6 to 39 fermions held together by a linear potential

N identical fermions move in the three-dimensional continuum at zero total momentum, with H = Σpᵢ²/2m + Σv(rᵢⱼ) over all pairs and v(r) = r. Units are ħ = m = 1. They have three spin states. Bound the bottom E of the spectrum when these hold 3 + 2 + 1, 4 + 3 + 1, 9 + 9 + 3 or 20 + 13 + 6 particles.

Bounds are rounded outwards (lower ones down, upper ones up), with each boson energy in the summary rounded up. Gaps come from the printed numbers.

Pairs. At zero total momentum H is the sum over pairs of ap² + v with a = 2/N (Hall–Post), so an even pair is above that operator's lowest even level, and an odd pair above its lowest odd one. Even pairs outnumber odd ones by at most Σ(column − row) over the Young diagram whose columns are the spin populations.
Stars. H is also half the sum, over each choice of a central particle, of the others moving independently around it in ap² + v with a = 1/(N − 1) (Lévy-Leblond). They must fill its levels by Pauli's rule. Let Fₙ be the sum of the lowest n states; labels such as 1p count the levels within a partial wave. A spin state with n particles then contributes [(N − n)Fₙ + nFₙ₋₁]/2.
Upper bounds come from determinants of oscillator orbitals, the lowest being exp(−r²/2s), filled in the order x, y, z, xx, xy, xz, yy, …. With Q quanta, their internal kinetic energy is (Q + (3/2)(N − 1))/2s, and their potential energy is a sum of Talmi integrals Iₖ, the means of v in the densities r²ᵏ exp(−r²/2s). As v is concave in r², any tangent α + λr² lies above it, and that solvable problem bounds E from the same side (envelope theory).

N = 3 + 2 + 1. At a = 1/3 the even and odd levels are at least 1.621 and 2.330. The diagram gives 0, so on average at least 7.5 of the 15 pairs are odd, and E ≥ 7.5 × 1.621 + 7.5 × 2.330 ≥ 29.63. At a = 1/5 the lowest states are at or above 1.367 (1s) and 1.965 (1p ×3), so E ≥ 1.5 F₃ + 3.5 F₂ + 3.5 F₁ = 1.5 × 5.297 + 3.5 × 3.332 + 3.5 × 1.367 ≥ 24.39. The determinant has Q = 3 and ⟨H⟩ = 5.25/s + 7I₀ + 7I₁ + I₂. At s = 0.513, I₀, I₁, … ≈ 1.1430, 1.5239, 1.8287, so ⟨H⟩ ≈ 10.234 + 20.497 and E ≤ 30.74. The tangent at r = 1.43 has α ≈ 0.7150 and λ ≈ 0.3497, so E ≤ 15α + 10.5√(12λ) ≤ 32.24.

N = 4 + 3 + 1. At a = 1/4 the even and odd levels are at least 1.472 and 2.117. The diagram gives −4, so at least 16 of the 28 pairs are odd, and E ≥ 12 × 1.472 + 16 × 2.117 ≥ 51.53. At a = 1/7 the lowest states are at or above 1.222 (1s) and 1.757 (1p ×3), so E ≥ 2 F₄ + 4.5 F₃ + 1.5 F₂ + 3.5 F₁ = 2 × 6.493 + 4.5 × 4.736 + 1.5 × 2.979 + 3.5 × 1.222 ≥ 43.04. The determinant has Q = 5 and ⟨H⟩ = 7.75/s + (21/2)I₀ + 15I₁ + (5/2)I₂. At s = 0.43, I₀, I₁, … ≈ 1.0464, 1.3952, 1.6743, so ⟨H⟩ ≈ 18.023 + 36.101 and E ≤ 54.13. The tangent at r = 1.35 has α ≈ 0.6750 and λ ≈ 0.3704, so E ≤ 28α + 15.5√(16λ) ≤ 56.64.

N = 9 + 9 + 3. At a = 2/21 the even and odd levels are at least 1.067 and 1.534. The diagram gives −60, so at least 135 of the 210 pairs are odd, and E ≥ 75 × 1.067 + 135 × 1.534 ≥ 287.1. At a = 1/20 the lowest states are at or above 0.861 (1s), 1.238 (1p ×3), 1.506 (2s) and 1.565 (1d ×5), so E ≥ 12 F₉ + 9 F₈ + 9 F₃ + 1.5 F₂ = 12 × 12.341 + 9 × 10.776 + 9 × 3.337 + 1.5 × 2.099 ≥ 278.2. The determinant has Q = 28 and ⟨H⟩ = 29/s + (187/4)I₀ + (211/2)I₁ − (19/4)I₂ + 52I₃ + (21/2)I₄. At s = 0.247, I₀, I₁, … ≈ 0.793083, 1.05744, 1.26893, 1.45021, 1.61134, so ⟨H⟩ ≈ 117.41 + 234.94 and E ≤ 352.4. The tangent at r = 1.17 has α ≈ 0.5850 and λ ≈ 0.4274, so E ≤ 210α + 58√(42λ) ≤ 368.6.

N = 20 + 13 + 6. At a = 2/39 the even and odd levels are at least 0.868 and 1.248. The diagram gives −258, so on average at least 499.5 of the 741 pairs are odd, and E ≥ 241.5 × 0.868 + 499.5 × 1.248 ≥ 832.9. At a = 1/38 the lowest states are at or above 0.695 (1s), 0.999 (1p ×3), 1.215 (2s), 1.263 (1d ×5), 1.452 (2p ×3) and 1.502 (1f ×7), so E ≥ 9.5 F₂₀ + 10 F₁₉ + 13 F₁₃ + 6.5 F₁₂ + 16.5 F₆ + 3 F₅ = 9.5 × 26.092 + 10 × 24.590 + 13 × 15.578 + 6.5 × 14.126 + 16.5 × 6.170 + 3 × 4.907 ≥ 904.6. The determinant has Q = 76 and ⟨H⟩ ≈ 66.5/s + 1831.1095 √s. At s = 0.174, ⟨H⟩ ≈ 382.1839 + 763.8163 and E ≤ 1146.1. The tangent at r = 1.08 has α ≈ 0.54000 and λ ≈ 0.46296, so E ≤ 741α + 133√(78λ) ≤ 1199.4.

Summary. The first bound puts every pair in the even level. The gap is between the best lower bound and the upper one, relative to the trial state's kinetic energy.
N | no Pauli rule | parity | stars | upper bound | gap
3 + 2 + 1 | 24.31 | 29.63 | 24.39 | 30.74 | 11% (parity)
4 + 3 + 1 | 41.21 | 51.53 | 43.04 | 54.13 | 14% (parity)
9 + 9 + 3 | 224.0 | 287.1 | 278.2 | 352.4 | 56% (parity)
20 + 13 + 6 | 643.1 | 832.9 | 904.6 | 1146.1 | 63% (stars)
Subtracting the energy of a Gaussian state of as many bosons proves that antisymmetry costs at least 29.63 − 24.39 = 5.24 for N = 6, 51.53 − 41.36 = 10.17 for N = 8, 287.1 − 224.9 = 62.2 for N = 21 and 904.6 − 645.6 = 259.0 for N = 39.